Delsarte–Yudin bounds for 75 axes on ℝP³ with the soft-core repulsion 1/(1 + (r/0.6)³)

N = 75 undirected axes in ℝ⁴ act as classical particles. Two at an angle θ have the distance r = sin θ. (As unit quaternions they are orientations of a rigid body, and θ is half the rotation angle.) The energy E sums 1/(1 + (r/0.6)³) over all 2775 pairs, and E₀ is its minimum. Particles may coincide.

Bounds are rounded outwards (lower ones down, upper ones up). Gaps and the slack on the trial come from the printed bounds, and shares of the slack are rounded so that they add up.

Write 1/(1 + (r/0.6)³) as f(t), with t = cos²θ. The zonal polynomials of ℝP³ are P₁ = (4t − 1)/3, P₂ = (16t² − 12t + 1)/5, P₃ = (64t³ − 80t² + 24t − 1)/7, P₄ = (256t⁴ − 448t³ + 240t² − 40t + 1)/9, P₅ = (1024t⁵ − 2304t⁴ + 1792t³ − 560t² + 60t − 1)/11, … By the addition theorem, each structure factor S_k = 1 + (2/75) Σ_pairs P_k(t) is a sum of squares. For h = Σ c_k P_k,
E = 2812.5 c₀ − 37.5 h(1) + Σ_pairs (f − h) + 37.5 Σ_(k≥1) c_k S_k,
so E₀ ≥ 2812.5 c₀ − 37.5 h(1) if h ≤ f and c₁, c₂, … ≥ 0. Numerically f = 0.289 + 0.455 P₁ + 0.250 P₂ + 0.0688 P₃ − 0.00774 P₄ − 0.0220 P₅ − 0.0160 P₆ + … The negative P₄ term rules out h = f.

Linear programs find h, and interval arithmetic proves h ≤ f. The dual optimum (uncertified) gives a particle w partners at each contact point t, and its first negative S_k shows the least degree worth trying next.
degree | t (w) with w ≥ 0.01 | f(t) | lower bound | next S_k ≤ −0.002 (k ≤ 20) | seconds
1 | 0.24 (74) | 0.246 | 682.1 | S₂ = −13 | 0.07
2 | 0 (36.4), 0.472 (37.6) | 0.178, 0.36 | 750.3 | S₃ = −8.3 | 0.04
3 | 0.053 (43.4), 0.473 (28.8), 1 (1.8) | 0.19, 0.361, 1 | 766.62 | S₆ = −3.4 | 0.05
6 | 0 (16), 0.094 (28), 0.471 (28.1), 1 (1.9) | 0.178, 0.2, 0.36, 1 | 766.84 | – | 0.06

The best of 300 descents puts the particles on 35 sites, to within r = 0.02: 7 sites holding 3, 26 sites holding 2 and 2 sites holding 1. Between sites t runs from 0 to 0.701. Its S_k start 0.00068, 0.0035, 0.053, 2.0, 5.7, 0.78. Its verified energy gives 766.84 ≤ E₀ ≤ 767.96. Random positions average 801.37, so the correlation energy (the amount that the upper bound saves) is 33.41. Relative to the correlation energy, the gap is 257% at degree 1, 53% at 2, 4.0% at 3 and 3.4% at 6.

A short certificate is exactly
h = 0.28597 + 0.4363 P₁ + 0.2226 P₂ + 0.0531 P₃ + 0.002 P₆,
with h ≤ f proved on 21 subintervals. It has h(1) = 0.99997 against f(1) = 1, so E₀ ≥ 766.79. Its slack on the trial is 1.17. From unrounded values, the S_k supply 17.7% of that, including S₂ (2.5%), S₃ (9.2%) and S₆ (5.0%). The table shares out the rest, assigning the trial's pairs to the nearest local minimum of f − h.
t | P₁, P₂, P₃, P₆ | f | h | pairs | share of slack
0 | −0.333, 0.2, −0.143, 0.077 | 0.17763 | 0.17762 | 576 | 1.2%
0.089 | −0.215, 0.012, 0.078, −0.056 | 0.19898 | 0.19897 | 1212 | 6.6%
0.471 | 0.295, −0.221, −0.108, −0.097 | 0.35955 | 0.35952 | 940 | 74.4%
1 | 1, 1, 1, 1 | 1.00000 | 0.99997 | 47 | 0.1%

The same h gives E₀ ≥ 0.142985N² − 0.499985N for every N.
N | lower | trial's sites × occupancy | upper
73 | 725.46 | 1×3 + 34×2 + 2×1 | 726.61
74 | 745.98 | 1×3 + 34×2 + 3×1 | 747.18
75 | 766.79 | 7×3 + 26×2 + 2×1 | 767.96
76 | 787.88 | 1×3 + 36×2 + 1×1 | 789.16
77 | 809.25 | 1×3 + 37×2 | 810.59

Must particles come close? If all pairs have r ≥ r₀, h ≤ f is only needed there, and degree 20 gives E ≥ 767.15 for r₀ = 0.05, E ≥ 767.89 for r₀ = 0.1 and E ≥ 769.55 for r₀ = 0.2. The last exceeds the upper bound, so every ground state has a pair with r < 0.2.